Two strictly correlated electrons in a double dot

In continuous three-dimensional space, the density ρ is a sum of normalized Gaussians ∝ exp(−a|r − R|²) with centres R on the z axis: weight 1 with a = 1 at z = 0 and weight 1 with a = 4 at z = 2. At distance d the two electrons repel with 1/d. V is the least mean repulsion of any plan, a joint distribution of their positions with density ρ.

Bounds on V are rounded outwards (lower ones down, upper ones up). Percentages come from the printed numbers.

Let s be the distance from the z axis. Each electron has ⟨z⟩ = 1, a variance of 1.31 in z, and ⟨s²⟩ = 0.625. The mean d² is at most about 4(1.31 + 0.625), which would need a fixed centre of mass. As 1/d is falling and convex in d², V ≥ 0.359, which misses by 10% of V (in percentages, the best upper bound below stands for V). Independent electrons would repel by 0.846 (uncertified).

Putting them on opposite sides of the axis keeps ρ and maximizes d² = (z − z′)² + (s + s′)², which leaves a transport problem in the half-plane of (z, s). On a mesh, a plan that pairs cells gives an upper bound. A bilinear Kantorovich potential with u(r) + u(r′) ≤ 1/d everywhere gives V ≥ ∫ρu. Both allow for the curvature of 1/d, at most 2/d³, inside the cells, and for the density beyond the mesh.
cells | V ≥ | V ≤ | gap/V | time
18×6 | 0.344 | 0.406 | 16% | 0.2 s
30×10 | 0.3896 | 0.4012 | 2.9% | 0.2 s
48×16 | 0.3966 | 0.3999 | 0.83% | 1 s
72×24 | 0.39815 | 0.39937 | 0.31% | 9 s
108×36 | 0.39867 | 0.39918 | 0.13% | 90 s

Moving the dots, with their shapes fixed (72×24 cells):
centres | V ≥ | V ≤
0, 0.5 | 0.5786 | 0.5811
0, 1 | 0.5266 | 0.5288
0, 3 | 0.2994 | 0.3001

The rest is uncertified, from the finest mesh. For an electron at a given z, the table has the density per unit length, the mean number to its left, its partner's mean position and distance, u on and off the axis, and half the Hartree potential on the axis, which an independent partner would give. Only the potentials' slopes are comparable.
z | per length | number to the left | partner's z | distance | u, s = 0 | u, s = 0.7 | ½v_H
−1 | 0.21 | 0.08 | 1.7 | 3.0 | 0.008 | −0.004 | 0.59
−0.5 | 0.44 | 0.24 | 1.9 | 2.8 | 0.073 | 0.055 | 0.72
0 | 0.56 | 0.50 | 2.1 | 2.5 | 0.150 | 0.123 | 0.81
0.5 | 0.44 | 0.76 | 2.2 | 2.3 | 0.244 | 0.200 | 0.85
1 | 0.23 | 0.92 | 2.2 | 2.1 | 0.358 | 0.280 | 0.92
1.5 | 0.47 | 1.06 | −0.1 | 2.8 | 0.377 | 0.320 | 1.16
2 | 1.14 | 1.50 | −0.1 | 2.6 | 0.324 | 0.279 | 1.38
2.5 | 0.42 | 1.92 | 0.5 | 2.2 | 0.249 | 0.203 | 1.04

The plan has a correlation coefficient of −0.71 along the axis and −0.68 across it. Its mean d² is 6.580, against the limit of 7.74, and d has mean 2.545 and spread 0.32. With 0.92 electrons below z = 1, both lie on one side of it with probability 0.08; the least possible is 0.08, and independence gives 0.50.